Slowest relaxation of a stirred mixture of 2 species

N particles react by
2A ⇌ A + B, k = 9 forward, 3 back
2A ⇌ 2B, k = 27 forward, 3 back
A + B ⇌ 2B, k = 6 forward, 2 back
at rates k·nn′/N, or k·n(n − 1)/N for like reactants. Bound the master equation's least nonzero decay rate Δ, over all compositions, as N → ∞.

All bounds are rounded outwards (lower ones down, upper ones up). The percentage width comes from the printed bounds.

Write dp/dt = −Hp/N. Detailed balance holds at A:B = 1:3, so H is similar to a sum of positive terms hᵢⱼ, one for each pair of particles. Two particles: H = [[72,−3,−6], [−18,9,−4], [−54,−6,10]] on AA,AB,BB. So a pair term has norm at most 77.348.

Upper bounds. The fractions obey a′ = −63a² − 3ab + 8b², b′ = 63a² + 3ab − 8b². Near an equilibrium, linear observables are eigenfunctions up to an error of order 1/√N, so each nonzero eigenvalue x of the linearized dynamics is at least Δ. Its matrix is minus the Jacobian. For example, by composition A:B,
1:3 has [[135,−45], [−135,45]]/4, x(x − 45) = 0, so Δ ≤ 45.

Lower bounds. H² sums products of pair terms that coincide (≥ 0), share one particle (T) or are disjoint (R ≥ 0). If T + tR ≥ κH for n particles and some fixed t, averaging over the n-subsets of N particles gives T + tR(n − 3)/(N − 3) ≥ κH(N − 2)/(n − 2). For large N the left side is at most H², so Δ ≥ κ/(n − 2). For n = 3, κ is the least generalized eigenvalue away from the zero mode. On the class of connected states on which H acts:
AAA,AAB,ABB,BBB: H = [[216,−6,−6,0], [−54,90,−10,−18], [−162,−30,28,−12], [0,−54,−12,30]], T = [[31266,−1242,−924,180], [−11178,3816,−258,−600], [−24948,−774,1434,−252], [4860,−1800,−252,672]], 17κ³ − 3490κ² + 160485κ − 1916640 = 0, κ = 19.23
So Δ ≥ 19.2.
For n = 4, t = 1, κ is the least generalized eigenvalue away from the zero mode. On the class of connected states on which H acts:
AAAA,AAAB,AABB,ABBB,BBBB: H = [[432,−9,−6,0,0], [−108,243,−16,−18,0], [−324,−72,118,−21,−36], [0,−162,−42,57,−24], [0,0,−54,−18,60]], T + R = [[156168,−5022,−2676,288,216], [−60264,46926,−3576,−3624,1008], [−144504,−16092,13200,−1206,−3024], [31104,−32616,−2412,5658,−1488], [17496,6804,−4536,−1116,3288]], κ = 48.21
So Δ ≥ 24.1.

Lower bounds on Δ as n grows. Knabe's version uses only the n-particle gap ε and the pair term's norm, and the other columns are κ/(n − 2):
n | largest matrix | gap ε of H ≥ | Knabe (ε − 77.348)/(n − 2) | t = 0 | t = 1 | t = 100 | seconds
3 | 4 | 37.21 | none | 19.2 | 19.2 | 19.2 | 0.01
4 | 5 | 70.92 | none | 19.7 | 24.1 | 44.33 | 0.01
5 | 6 | 114.4 | 12.3 | 20.1 | 28.4 | 44.72 | 0.01
7 | 8 | 223.1 | 29.1504 | 20.6 | 34.8 | 44.87 | 0.02
10 | 11 | 374.3 | 37.119 | 21.0 | 38.9 | 44.932 | 0.02
15 | 16 | 603.3 | 40.4 | 21.4 | 41.3 | 44.961 | 0.02
25 | 26 | 1055 | 42.5 | 21.8 | 42.9 | 44.979 | 0.02

So 44.979 ≤ Δ ≤ 45, a width of 0.047% of the upper bound. A worst state (uncertified) at n = 25, t = 100 has mean composition 27:73%, against 25:75% for the best equilibrium above.